The Neumann gap of a polyomino of 21 squares

· · A · · ·
· · B C · ·
D · E F G H
I · J K L M
N · O P Q R
S T U · · ·

With ∂ψ/∂n = 0 on the boundary of these 21 unit squares, the continuum −∇² has λ₁ = 0. Bound λ₂. Refine the bounds with high-order elements.

Bounds are rounded outwards (lower ones down, upper ones up). Widths come from the printed bounds.

Let m be the mean of ψ on a square. Over adjacent pairs, Σ(m − m′)² ≤ ∫|∇ψ|², and the variance within the squares is at most ∫|∇ψ|²/π². Adding the variances between and within them gives 1/λ₂ ≤ 1/a + 1/π², where a is the gap of the squares' graph Laplacian.

Dropping CF, FK, GL, HM, OP, PQ and QR leaves a tree. Join every pair of squares by its path. By Cauchy–Schwarz, 21/a is at most the largest total length of the paths through one link.

link | smaller side | sizes | each side's summed distances to it | total length
JO | DINOSTU | 7, 14 | 21, 33 | 7×14 + 14×21 + 7×33 = 623
OU | DINSTU | 6, 15 | 15, 47 | 6×15 + 15×15 + 6×47 = 597
EJ | ABCEFGH | 7, 14 | 11, 43 | 7×14 + 14×11 + 7×43 = 553
TU | DINST | 5, 16 | 10, 62 | 5×16 + 16×10 + 5×62 = 550
JK | KLMPQR | 6, 15 | 9, 46 | 6×15 + 15×9 + 6×46 = 501
ST | DINS | 4, 17 | 6, 78 | 4×17 + 17×6 + 4×78 = 482
NS | DIN | 3, 18 | 3, 95 | 3×18 + 18×3 + 3×95 = 393
KL | LMQR | 4, 17 | 4, 62 | 4×17 + 17×4 + 4×62 = 384
EF | FGH | 3, 18 | 3, 62 | 3×18 + 18×3 + 3×62 = 294
IN | DI | 2, 19 | 1, 113 | 2×19 + 19×1 + 2×113 = 283
BE | ABC | 3, 18 | 2, 63 | 3×18 + 18×2 + 3×63 = 279
FG | GH | 2, 19 | 1, 80 | 2×19 + 19×1 + 2×80 = 217
LM | MR | 2, 19 | 1, 80 | 2×19 + 19×1 + 2×80 = 217
DI | D | 1, 20 | 0, 132 | 20 + 132 = 152
GH | H | 1, 20 | 0, 99 | 20 + 99 = 119
MR | R | 1, 20 | 0, 99 | 20 + 99 = 119
AB | A | 1, 20 | 0, 82 | 20 + 82 = 102
BC | C | 1, 20 | 0, 82 | 20 + 82 = 102
LQ | Q | 1, 20 | 0, 82 | 20 + 82 = 102
KP | P | 1, 20 | 0, 69 | 20 + 69 = 89

So a ≥ 3/89 and λ₂ ≥ 0.0335. The full Laplacian has the diagonal (1, 3, 2, 1, 3, 4, 3, 2, 2, 3, 4, 4, 3, 2, 3, 3, 3, 2, 2, 2, 2). With 0.0638 taken off it, the pivots are 0.936, 1.87, 1.40, 0.936, 2.20, 2.35, 2.51, 1.54, 0.868, 2.28, 2.65, 2.80, 1.64, 0.784, 2.30, 1.66, 1.30, −0.483, 0.661, 0.423, 0.0075. Only R's is negative, so a > 0.0638 and λ₂ ≥ 0.0633. From above, try a bilinear ψ with these corner values:

 ·  · −8 −8  ·  ·  ·
 ·  · −8 −8 −7  ·  ·
23 23 −7 −7 −7 −7 −7
22 22 −5 −5 −6 −7 −7
19 19 −2 −3 −5 −6 −7
15 13  4  0 −5 −6 −7
14 11  6  4  ·  ·  ·

Summed from A to U, ∫|∇ψ|² = (0 + 6 + 4 + 6 + 24 + 16 + 4 + 0 + 54 + 40 + 28 + 12 + 4 + 160 + 168 + 96 + 6 + 6 + 52 + 310 + 112)/6 = 554/3, ∫ψ² = (2304 + 2028 + 1894 + 18228 + 1308 + 1414 + 1642 + 1764 + 15156 + 526 + 826 + 1302 + 1642 + 9880 + 84 + 426 + 1092 + 1524 + 6346 + 2752 + 496)/36 = 36317/18 and ∫ψ = −3/4. Without its mean, ψ gives λ₂ ≤ 0.0916. On triangles of diameter h, Crouzeix–Raviart elements with Liu's correction, and conforming linear ones, give these lower and upper bounds:

h | edges | lower | upper | width/upper | time
1 | 141 | 0.0722 | 0.0916 | 21% | 10 ms
1/2 | 534 | 0.0770 | 0.0847 | 9.1% | 20 ms
1/4 | 2076 | 0.0790 | 0.0822 | 3.9% | 50 ms
1/8 | 8184 | 0.0799 | 0.0812 | 1.6% | 0.4 s (also bounding λ₃ to λ₆)

The finest mesh also proves λ₃ ≥ ρ = 0.368. For a normalized trial state u of energy Λ < ρ and a field σ with div σ = −Λu and σ·n = 0 on the walls, let η² = ∫|σ − ∇u|². Lehmann–Goerisch gives 1/λ₂ ≤ 1/Λ + ρη²/(Λ²(ρ − Λ)).

degree | triangles | η² | lower | upper Λ | width/upper | time
2 | 84 | 0.0024 | 0.0792 | 0.08224 | 3.7% | 20 ms
3 | 204, graded | 3.0×10⁻⁵ | 0.080535 | 0.0805742 | 0.049% | 30 ms
4 | 324, graded | 8.3×10⁻⁷ | 0.0805519 | 0.0805530 | 0.0014% | 50 ms